Is there a gap in a qubit chain with the moves 0010 ↔ 0100, 0111 ↔ 1101 and 1011 ↔ 1110?

Each site of an infinite chain has the states |0⟩, |1⟩, and H = Σhᵢ, where hᵢ acts on 4 consecutive sites as P₁ + P₂ + P₃ + (1/2)P₄, with orthogonal projectors on
P₁: 2|0010⟩ − 3|0100⟩
P₂: 3|0111⟩ − |1101⟩
P₃: |1011⟩ + 3|1110⟩
P₄: the span of |0011⟩, |1100⟩, |1111⟩
Bound Δ, the infimum of the positive spectrum over all finite defects and domain walls between zero-energy states.

All bounds are rounded outwards (lower ones down, upper ones up). The percentage width comes from the printed bounds, as does the percentage after “at least”, which is rounded down.

The moves conserve the count N(1). Up to period 3, the repeating patterns on which no term acts are 0 and 01.

Upper bounds. H maps a finite defect in such patterns only to other shapes and positions of it, and any positive level among these is at least Δ (z is the Bloch phase per step, tried at ±1). A search of hundreds of defects for low levels gave these examples:
- …000 1111 000… and …000 11011 000… form a closed class, which travels in steps of 1. On it 10H = [[33,−3+3z⁻¹], [−3+3z,12]]. At z = −1 the lowest level is (45 − 3√65)/20 ≤ 1.041.
- …000 1 1010… and …000 11 1010… form a closed class, which stays in place. On it 10H = [[6,−3], [−3,24]]. Here the lowest level is (15 − 3√10)/10 ≤ 0.5514.
- …000 1 000… only hops, in steps of 1. On it 13H = 13 − 6z − 6z⁻¹. At z = 1 this is 1/13.

On 5 sites, h₁+h₂ splits the strings on which it acts into connected classes:
00010 00100 01000: [[4,−6,0], [−6,13,−6], [0,−6,9]]/13, eigenvalues 0, 7/13, 19/13
00011 (and 5 more with this spectrum): 1/2
00101 01001 (and 1 more with this spectrum): [[4,−6], [−6,9]]/13, eigenvalues 0, 1
00111 01101 (and 1 more with this spectrum): [[14,−3], [−3,1]]/10, characteristic polynomial 20x² − 30x + 1, eigenvalues (15 − √205)/20, (15 + √205)/20
01011 01110 11010: [[1,3,0], [3,18,−3], [0,−3,1]]/10, eigenvalues 0, 1/10, 19/10
01111 11011 11110: [[14,−3,0], [−3,2,3], [0,3,14]]/10, characteristic polynomial (5x − 7)(10x² − 16x + 1), eigenvalues (8 − 3√6)/10, 7/5, (8 + 3√6)/10
10111 11101: [[1,0], [0,1]], eigenvalues 1 (×2)
11111: 1

On 7 sites, h₁+h₂+h₃+h₄ has these lowest classes:
0010111 0011101 0100111 0101101 0110101 0111001 1100101 1101001: [[170,0,−60,0,0,0,0,0], [0,312,0,0,−39,0,0,0], [−60,0,272,−39,0,0,0,0], [0,0,−39,26,0,39,0,0], [0,−39,0,0,13,0,0,0], [0,0,0,39,0,299,0,−39], [0,0,0,0,0,0,105,−60], [0,0,0,0,0,−39,−60,103]]/130, eigenvalues (25 − √565)/20, 0.104, 0.320, 1.11, …
0101011 0101110 0111010 1101010: [[1,3,0,0], [3,19,0,0], [0,0,19,−3], [0,0,−3,1]]/10, characteristic polynomial (10x² − 20x + 1)², eigenvalues (10 − 3√10)/10 (×2), (10 + 3√10)/10 (×2)
0101111 0111011 0111110 1101011 1101110 1111010: [[15,0,0,0,0,0], [0,20,3,−3,0,0], [0,3,28,0,−3,0], [0,−3,0,2,3,0], [0,0,−3,3,20,0], [0,0,0,0,0,15]]/10, characteristic polynomial (2x − 3)²(x − 2)(50x³ − 250x² + 310x − 29), eigenvalues 0.102, 3/2 (×2), 1.90, 2, …
1001011 1001110 1010011 1010110 1011010 1011100 1110010 1110100: [[53,39,−60,0,0,0,0,0], [39,299,0,0,−39,0,0,0], [−60,0,155,0,0,0,0,0], [0,0,0,13,0,39,0,0], [0,−39,0,0,26,0,39,0], [0,0,0,39,0,312,0,0], [0,0,0,0,39,0,222,−60], [0,0,0,0,0,0,−60,220]]/130, eigenvalues (25 − √565)/20, 0.0816, 0.177, 1.27, …

Lower bounds. Let εₘ be the least nonzero level of m consecutive terms with open ends. Terms more than 3 apart commute, so their products are ≥ 0, and ‖h‖ ≤ 1. Squaring the block and adding its translates, as Knabe did, then gives Δ ≥ (mεₘ − 3²)/(m − 3), which no length below makes positive. More flexibly, a semidefinite program makes Σᵢⱼhᵢhⱼ/(m − |i − j|) − γΣhᵢ/m + Y⊗1 − 1⊗Y ≥ 0 on the block, where Y acts on the excited states of m − 1 terms, within each class of strings that they connect. Over all translates Y cancels and only distant products are missing, so H² ≥ γH and Δ ≥ γ.
m | largest matrix | εₘ ≥ | in the class of | unknowns in Y | γ | seconds
4 | 8 | 0.0513 | 0101011 | 98 | fails (≈ −0.067) | 0.08
5 | 20 | 0.0513 | 01010111 | 314 | 0.0416 | 0.3
6 | 38 | 0.0513 | 010101011 | 1031 | 0.0769230 | 0.9
7 | 70 | 0.0513 | 0101010111 | – | not run | 0.1
8 | 126 | 0.0513 | 01010101011 | – | not run | 0.2
9 | 280 | 0.0513 | 010101010111 | – | not run | 0.4

What mattered at m = 6. Each version of that inequality is limited by a worst block state (uncertified), whose products at distance 0, 1, … add up to about the best γ, in units of its energy. With Y = 0 it has 25, 23, 2, 2, 23, 25% of its energy on successive terms, whereas Y forces equal shares.
version | % of its energy in the leading parts of h | products by distance | γ
Y = 0 | P₂: 50, P₃: 50 | 1.000, −1.079, −0.006, −0.091, ≈0, ≈0 | none
no products beyond distance 3 | P₂: 42, P₃: 38, P₄: 11, P₁: 9 | 0.945, −0.944, 0.248, −0.303 | none
full | P₁: 100 | 1.0000, −0.4198, −0.5033, ≈0, ≈0, ≈0 | 0.0769230

So 0.0769230 ≤ Δ ≤ 1/13, a width of under 0.001% of the upper bound. The level ε₉ ≤ 0.0514, with 25, 22, 3, ≈0, ≈0, ≈0, 3, 22, 25% of its energy on successive terms (averaged over its degenerate states), lies at least 33% below Δ: the ends put it inside the bulk gap.